Testing the textbook uncertainty estimate for a Coulomb potential with a 1/r⁶ core in three dimensions

(a) A particle in three dimensions has H = −∇² + V with V = 1/r⁶ − 20/r (ħ²/2m = 1). E₀ is its lowest energy. The kinetic energy here is at least (9/4)/⟨r²⟩. Let C be the minimum over s > 0 of F = 9/(4s²) + V(s). Prove or refute the claim E₀ ≥ C.
(b) E₀ is its lowest energy with angular momentum ℓ = 2. The kinetic energy here is at least (49/4)/⟨r²⟩. Let C be the minimum over s > 0 of F = 49/(4s²) + V(s). The rest is as in (a).

Bounds, including those on C, are rounded outwards (lower ones down, upper ones up). Gaps and percentages come from the rounded numbers as printed.

(a) The ground state has no node, so work among radial states. Here ∇²ψ = ψ″ + 2ψ′/r, with weight r².

Jensen's inequality would settle it if V were convex in r², but −20/r is concave in it. Here F = −20/s + 9/(4s²) + 1/s⁶, and
  s⁶(F + 446/25) = 446s⁶/25 − 20s⁵ + 9s⁴/4 + 1 = (s − 5/6)²(446s⁴/25 + 146s³/15 + 73s²/12 + 365s/108 + 1825/1296) + 1031/46656 ≥ 0
while F(5/6) = −24 + 81/25 + 46656/15625 < −17.77. So C is at most that, and at least −446/25 = −17.84.

For real W(r), integrating ‖ψ′ + Wψ‖² by parts gives H = A†A + U, with A = d/dr + W and U = V + div W − W², where div W = W′ + 2W/r (it is enough to treat ψ that vanish near r = 0). As A†A ≥ 0, E₀ ≥ inf U, and a number lies under U if the difference can be written with no negative term. With W = b + a/r², U = −b² + (2b − 20)/r − 2ab/r² − a²/r⁴ + 1/r⁶, and inf U is largest near a = −2.29 and b = 3.14. For W = 31/10 − 9/(4r²),
  div W = 31/(5r) and W² = 961/100 − 279/(20r²) + 81/(16r⁴)
  U = −961/100 − 69/(5r) + 279/(20r²) − 81/(16r⁴) + 1/r⁶
  r⁶(U + 273/20) = 101r⁶/25 − 69r⁵/5 + 279r⁴/20 − 81r²/16 + 1 = r(r − 3/4)²[(101/25)r(r − 4/3)² + (91/30)(r − 6/5)² + 119r/720 + 87/1000] + (405/256)(r − 99/125)² + 6119/800000 ≥ 0
so E₀ ≥ −273/20 = −13.65. That exceeds C, so the claim is true here.

Upper bound. The mean energy of any trial state is at least E₀. Take ψ = φ = r^(11/2) e^(−6r), so that ψ′/φ = 11/(2r) − 6. Averaging over the normalized φ², ⟨rⁿ⁺¹⟩/⟨rⁿ⟩ = (n + 14)/12, so ⟨1/r⁶⟩ = 1728/715, ⟨1/r²⟩ = 12/13 and ⟨1/r⟩ = 12/13. Then
  kinetic = ⟨36 − 66/r + 121/(4r²)⟩ = 36 − 792/13 + 363/13 = 3
  potential = ⟨−20/r + 1/r⁶⟩ = −240/13 + 1728/715 = −11472/715
and E₀ ≤ 3 − 11472/715 = −9327/715 < −13.04.

So −13.65 ≤ E₀ ≤ −13.04, a gap of 7.7% of the zero-point energy (7.89). Numerically (uncertified) E₀ ≈ −13.315. On the same scale the lower bound misses it by 4.2%, and the upper by 3.5%. C ≈ −17.775 lies below the numerical E₀ by 57% of that scale.

(b) Writing ψ = r²Yf(r), with Y a spherical harmonic, makes f a radial function in 7 dimensions, with ∇²f = f″ + 6f′/r and weight r⁶.

Jensen's inequality would settle it if V were convex in r², but −20/r is concave in it. Here F = −20/s + 49/(4s²) + 1/s⁶, and
  s⁶(F + 1350/169) = 1350s⁶/169 − 20s⁵ + 49s⁴/4 + 1 = (s − 13/10)²(1350s⁴/169 + 10s³/13 + 3s²/4 + 13s/20 + 169/400) + 11439/40000 ≥ 0
while F(4/3) = −15 + 441/64 + 729/4096 = −32487/4096 < −7.931. So C is at most that, and at least −1350/169 > −7.989.

Take f = φ = r^(7/2) e^(−5r), so that f′/φ = 7/(2r) − 5. Averaging over the normalized φ², ⟨rⁿ⁺¹⟩/⟨rⁿ⟩ = (n + 14)/10, so ⟨1/r⁶⟩ = 3125/3861, ⟨1/r²⟩ = 25/39 and ⟨1/r⟩ = 10/13. Then
  kinetic = ⟨25 − 35/r + 49/(4r²)⟩ = 25 − 350/13 + 1225/156 = 925/156
  potential = ⟨−20/r + 1/r⁶⟩ = −200/13 + 3125/3861 = −56275/3861
and E₀ ≤ 925/156 − 56275/3861 < −8.645. That is less than C, so the claim is false.

A valid lower bound. For real W(r), integrating ‖f′ + Wf‖² by parts gives H = A†A + U, with A = d/dr + W and U = V + div W − W², where div W = W′ + 6W/r (it is enough to treat f that vanish near r = 0). With W = b + a/r³, U = −b² + (6b − 20)/r − 2ab/r³ + 3a/r⁴ + (1 − a²)/r⁶, and inf U is largest near a = −0.913 and b = 2.69. For W = 27/10 − 9/(10r³),
  div W = 81/(5r) − 27/(10r⁴) and W² = 729/100 − 243/(50r³) + 81/(100r⁶)
  U = −729/100 − 19/(5r) + 243/(50r³) − 27/(10r⁴) + 19/(100r⁶)
  r⁶(U + 134/15) = 493r⁶/300 − 19r⁵/5 + 243r³/50 − 27r²/10 + 19/100 = (r − 1/2)²[(r − 4/3)²(493r²/300 + 2003r/900 + 171/400) + 11r²/600 + 49r/3240] + 13r²/960 + 5r/96 ≥ 0
so E₀ ≥ −134/15 > −8.934.

So −8.934 ≤ E₀ ≤ −8.645, a gap of 3.3% of the binding energy. Numerically (uncertified) E₀ ≈ −8.7822. On the same scale the lower bound misses it by 1.7%, and the upper by 1.6%. C ≈ −7.9320 lies above the numerical E₀ by 9.7% of that scale.